H₄³⁺ as an irregular cluster: a lower bound from the local energy, built term by term

An electron moves around these fixed nuclei, with positions (x, y, z) in bohr:
  1: charge 1 at (0.7, 0.3, −0.1)
  2: charge 1 at (−0.5, 0.6, 0.1)
  3: charge 1 at (−0.6, −0.4, −0.1)
  4: charge 1 at (0.4, −0.5, 0.2)
E is the ground-state energy. In atomic units, without the constant repulsion between the nuclei, H = −∇²/2 + V, where V is the sum over the nuclei of −(charge)/(distance from the nucleus). Write Δ for ∇².
A variational calculation with many Gaussians gives E ≈ −3.3193 (computed). The task is to prove a lower bound without a basis set.

Terms that are alike share a coefficient, and are written as sums:
  Σ is over all the nuclei
  Σ_A is over nucleus 1
  Σ_B is over nucleus 2
  Σ_C is over nucleus 3
  Σ_D is over nucleus 4
  Σ_M is over the pair (3, 4), 1.0 apart
  Σ_N is over the pair (1, 2), 1.3 apart
  Σ_O is over the pair (2, 4), 1.4 apart
  Σ_P is over the pair (1, 3), 1.5 apart
Inside a sum, a is the electron's distance from the first nucleus and b from the second. So |∇a| = 1 and Δa = 2/a, and c = ∇a·∇b is the cosine of the angle between the directions to the two nuclei. Also r² = x² + y² + z².

The local energy of φ = exp(−S) is
  W = Hφ/φ = V + ΔS/2 − |∇S|²/2.
For any state ψ, integration by parts gives ⟨ψ|H − W|ψ⟩ = ∫|∇ψ − ψ∇φ/φ|²/2 ≥ 0, so E ≥ inf W (Barta's inequality). Here S must be finite inside the region. It may have cusps, but no kink across a surface, which would add a delta function to W. W is concave in the coefficients of S, so optimizing them is a convex problem with one constraint for each configuration, and only a few constraints are active. Adding a multiple of f to S changes W at the rate Δf/2 − ∇S·∇f. It can raise the best bound by at most its coefficient times the sum of these rates, weighted by the active constraints' Lagrange multipliers. Limits are for ε → 0⁺. Where W diverges, the constraint is that its leading coefficient is not negative, and the rates are those of that coefficient. The rates use the printed coefficients. Multipliers and optimized values are only computed. The multipliers add up to 1, apart from those where W diverges, and negligible ones are left out. “Proved” means that W ≥ the bound was verified for all configurations by interval arithmetic on boxes, with 1/r as a coordinate far away, and with each pole bounded through its coefficient. Proved bounds are rounded down, and the gaps and their percentages come from the bounds and E as printed.

Start with S = α Σ_A(a) + β Σ_B(a) + γ Σ_C(a) + δ Σ_D(a), a product of orbitals on all the nuclei. W's poles at the nuclei must not be negative, so α ≥ 1, β ≥ 1, γ ≥ 1 and δ ≥ 1. But far away all the ∇a are parallel, so |∇S|² tends to at least 16, and the best bound is only −8. S needs each cusp only near its own nucleus.

Each new term comes from a scan of simple ones, with additive constants sized from the variational calculation. Every candidate in turn is added, with all the coefficients roughly optimized, and one is picked by how close its bound comes to the computed E, with a penalty for a long formula. The other candidates shown are sampled afterwards, favouring those that gain, but leaving out any that beat it or nearly tie. Pairs of the candidates shown are tried too, though some may be skipped. A pair is kept only if it looks clearly better than those tried that include the term picked and have no tiny coefficient. The search also tries dropping a term that it added earlier, or changing any additive constant in it. These tries are reported only when they are adopted.

Round 1. About 360 candidates are tried for a term ηf, including these:
  f = 1/Σ(1/(5 + a)), for which, with m for the sum, ∇m = Σ((−1/(5 + a)²)∇a), Δm = Σ(2/(5 + a)³ − 2/(a(5 + a)²)) and Δf = 2|∇m|²/m³ − Δm/m².
  f = Σ_P(b/(1 + a)), Δf = Σ_P(2/(b(1 + a)) − 2b/(a(1 + a)²) − 2c/(1 + a)² + 2b/(1 + a)³).
  f = ln(Σ(exp(−1.2a))), for which, with m for the sum, ∇m = Σ((−1.2 exp(−1.2a))∇a), Δm = Σ((1.44 − 2.4/a) exp(−1.2a)) and Δf = Δm/m − |∇m|²/m².
  f = Σ_P((a − b)³), Δf = Σ_P(−6a²/b + 30a + 6b²/a − 30b − 12ac + 12bc).
  f = Σ_P(a/(1 + b)), Δf = Σ_P(2/(a(1 + b)) − 2a/(b(1 + b)²) − 2c/(1 + b)² + 2a/(1 + b)³).
With all the coefficients optimized again:
  f | best η | bound
  1/Σ(1/(5 + a)) | 24 | −3.47
  Σ_P(b/(1 + a)) | −2.1 | −5.54
  ln(Σ(exp(−1.2a))) | −1.3 | −3.41
  Σ_P((a − b)³) | no gain (meaning under about 1% of what is left to gain)
  Σ_P(a/(1 + b)) | −1.9 | −5.43
Keep ln(Σ(exp(−1.2a))), so that S = α Σ_A(a) + β Σ_B(a) + γ Σ_C(a) + δ Σ_D(a) + η ln(Σ(exp(−1.2a))).
With η = −1.29, δ = 0.21, γ = 0.17, β = 0.14 and α = 0.152, E ≥ −3.414 is proved, which leaves a gap of 0.095 to the computed E.
At the optimum, the active constraints are:
  (1) (0.32, 0.09, 0.57), 0.70 from nucleus 4: multiplier 0.62
  (2) (−0.92, −0.41, −0.13), 0.32 from nucleus 3: multiplier 0.24
  (3) (0.71, −0.65, 0.24), 0.35 from nucleus 4: multiplier 0.05
  (4) (0.94, 0.43, −0.12), 0.27 from nucleus 1: multiplier 0.05
  (5) (−0.1, 0.1, −0.5), 0.81 from nucleus 3: multiplier 0.04

Round 2. About 300 candidates are tried for a term ζf, including these:
  f = Σ_O(ln(a² + b²)), Δf = Σ_O(12/(a² + b²) − 4a²/(a² + b²)² − 4b²/(a² + b²)² − 8abc/(a² + b²)²).
  f = ln(Σ(a)), for which, with m for the sum, ∇m = Σ((1)∇a), Δm = Σ(2/a) and Δf = Δm/m − |∇m|²/m².
  f = y²/(0.5 + r²)², Δf = 2/(0.5 + r²)² − 28y²/(0.5 + r²)³ + 24r²y²/(0.5 + r²)⁴.
  f = ln(Σ(1/(2 + a))), for which, with m for the sum, ∇m = Σ((−1/(2 + a)²)∇a), Δm = Σ(2/(2 + a)³ − 2/(a(2 + a)²)) and Δf = Δm/m − |∇m|²/m².
With all the coefficients optimized again:
  f | rates at (1), (2), (3), (4), (5) | weighted sum | best ζ | bound
  Σ_O(ln(a² + b²)) | 1.05, −1.48, −1.51, −1.68, 0.439 | 0.15 | no gain
  ln(Σ(a)) | −0.0083, −0.67, −0.68, −0.70, 0.18 | −0.23 | −0.11 | −3.392
  y²/(0.5 + r²)² | 1.0, 0.33, −0.033, 0.17, 1.4 | 0.76 | 0.0087 | −3.407
  ln(Σ(1/(2 + a))) | 0.011, 0.086, 0.11, 0.052, −0.027 | 0.034 | 1.1 | −3.376
Keep ln(Σ(1/(2 + a))), so that S = α Σ_A(a) + β Σ_B(a) + γ Σ_C(a) + δ Σ_D(a) + η ln(Σ(exp(−1.2a))) + ζ ln(Σ(1/(2 + a))).
With ζ = 1.1, η = −1.44, δ = 0.258, γ = 0.22, β = 0.187 and α = 0.204, E ≥ −3.377 is proved, which leaves a gap of 0.058.
At the optimum, the active constraints are:
  (1) (0.29, 0.11, 0.55), 0.71 from nucleus 4: multiplier 0.56
  (2) (−0.9, −0.36, −0.11), 0.30 from nucleus 3: multiplier 0.22
  (3) (0.72, −0.59, 0.22), 0.33 from nucleus 4: multiplier 0.09
  (4) (−0.1, 0.1, −0.5), 0.81 from nucleus 3: multiplier 0.07
  (5) (1/ε, 0.1/ε, 0), far away: multiplier 0.03
  (6) (0.87, 0.38, −0.11), 0.19 from nucleus 1: multiplier 0.03

Round 3. About 290 candidates are tried for a term κf, including these:
  f = Σ_N(1/(2 + ab)), Δf = Σ_N(−2a/(b(2 + ab)²) − 2b/(a(2 + ab)²) − 2c/(2 + ab)² + 2a²/(2 + ab)³ + 2b²/(2 + ab)³ + 4abc/(2 + ab)³).
  f = Σ_M(ln(a + b)), Δf = Σ_M(2/(a(a + b)) + 2/(b(a + b)) − 2(1 + c)/(a + b)²).
  f = x²/(0.2 + r²)², Δf = 2/(0.2 + r²)² − 28x²/(0.2 + r²)³ + 24r²x²/(0.2 + r²)⁴.
  f = Σ_N(1/(0.5 + ab)), Δf = Σ_N(−2a/(b(0.5 + ab)²) − 2b/(a(0.5 + ab)²) − 2c/(0.5 + ab)² + 2a²/(0.5 + ab)³ + 2b²/(0.5 + ab)³ + 4abc/(0.5 + ab)³).
With all the coefficients optimized again:
  f | rates at (1), (2), (3), (4), (5), (6) | weighted sum | best κ | bound
  Σ_N(1/(2 + ab)) | −0.027, 0.18, 0.18, −0.039, 0, −0.82 | 0.013 | no gain
  Σ_M(ln(a + b)) | −0.29, −0.49, −0.56, −0.17, 0, −1.0 | −0.36 | −0.043 | −3.362
  x²/(0.2 + r²)² | 1.3, −0.041, 0.15, 4.0, 0, 0.30 | 1.0 | 0.0015 | −3.375
  Σ_N(1/(0.5 + ab)) | 0.30, 0.69, 0.78, 0.22, 0, −3.5 | 0.30 | 0.0028 | −3.375
Keep Σ_M(ln(a + b)), so that S = α Σ_A(a) + β Σ_B(a) + γ Σ_C(a) + δ Σ_D(a) + η ln(Σ(exp(−1.2a))) + ζ ln(Σ(1/(2 + a))) + κ Σ_M(ln(a + b)).
With κ = −0.04, ζ = 0.97, η = −1.423, δ = 0.266, γ = 0.23, β = 0.184 and α = 0.205, E ≥ −3.364 is proved, which leaves a gap of 0.045.
At the optimum, the active constraints with the largest multipliers are:
  (1) (−0.2, −0.17, 0.47), 0.73 from nucleus 3: multiplier 0.43
  (2) (1.01, 0.44, −0.11), 0.34 from nucleus 1: multiplier 0.22
  (3) (0.31, 0.1, 0.65), 0.76 from nucleus 4: multiplier 0.16
  (4) (−0.87, −0.42, −0.11), 0.27 from nucleus 3: multiplier 0.08

Round 4. About 290 candidates are tried for a term νf, including these:
  f = Σ_N(1/(a² + b²)), Δf = Σ_N(−12/(a² + b²)² + 8a²/(a² + b²)³ + 8b²/(a² + b²)³ + 16abc/(a² + b²)³).
  f = Σ_M((a − b)³), Δf = Σ_M(−6a²/b + 30a + 6b²/a − 30b − 12ac + 12bc).
  f = Σ_D(1/(2 + a²)), Δf = Σ_D(8a²/(2 + a²)³ − 6/(2 + a²)²).
  f = Σ_N(1/(a + b)), Δf = Σ_N(−2/(a(a + b)²) − 2/(b(a + b)²) + 4(1 + c)/(a + b)³).
With all the coefficients optimized again:
  f | best ν | bound
  Σ_N(1/(a² + b²)) | 0.0068 | −3.359
  Σ_M((a − b)³) | no gain
  Σ_D(1/(2 + a²)) | −0.020 | −3.362
  Σ_N(1/(a + b)) | 0.034 | −3.354
Keep Σ_N(1/(a + b)), so that S = α Σ_A(a) + β Σ_B(a) + γ Σ_C(a) + δ Σ_D(a) + η ln(Σ(exp(−1.2a))) + ζ ln(Σ(1/(2 + a))) + κ Σ_M(ln(a + b)) + ν Σ_N(1/(a + b)).
With ν = 0.034, κ = −0.05, ζ = 0.87, η = −1.413, δ = 0.27, γ = 0.234, β = 0.183 and α = 0.205, E ≥ −3.356 is proved, which leaves a gap of 0.037.

So far, S = 0.205 Σ_A(a) + 0.183 Σ_B(a) + 0.234 Σ_C(a) + 0.27 Σ_D(a) − 1.413 ln(Σ(exp(−1.2a))) + 0.87 ln(Σ(1/(2 + a))) − 0.05 Σ_M(ln(a + b)) + 0.034 Σ_N(1/(a + b))
gives E ≥ −3.356. The gap is 1.1% of the binding energy, −E.

The search went further. Those steps are left out, as each gained little or was not proved, but they did lead to a better bound. The best one proved is E ≥ −3.348, which leaves a gap of 0.029, and comes from
  S = 0.2054 Σ_A(a) + 0.187 Σ_B(a) + 0.2253 Σ_C(a) + 0.265 Σ_D(a) − 1.42 ln(Σ(exp(−1.2a))) + 0.95 ln(Σ(1/(2 + a))) − 0.046 Σ_M(ln(a + b)) + 0.04 Σ_N(1/(a + b)) − 0.07 ln(Σ(1/(3 + a²))) − 0.0016 Σ_M((a − b)⁴).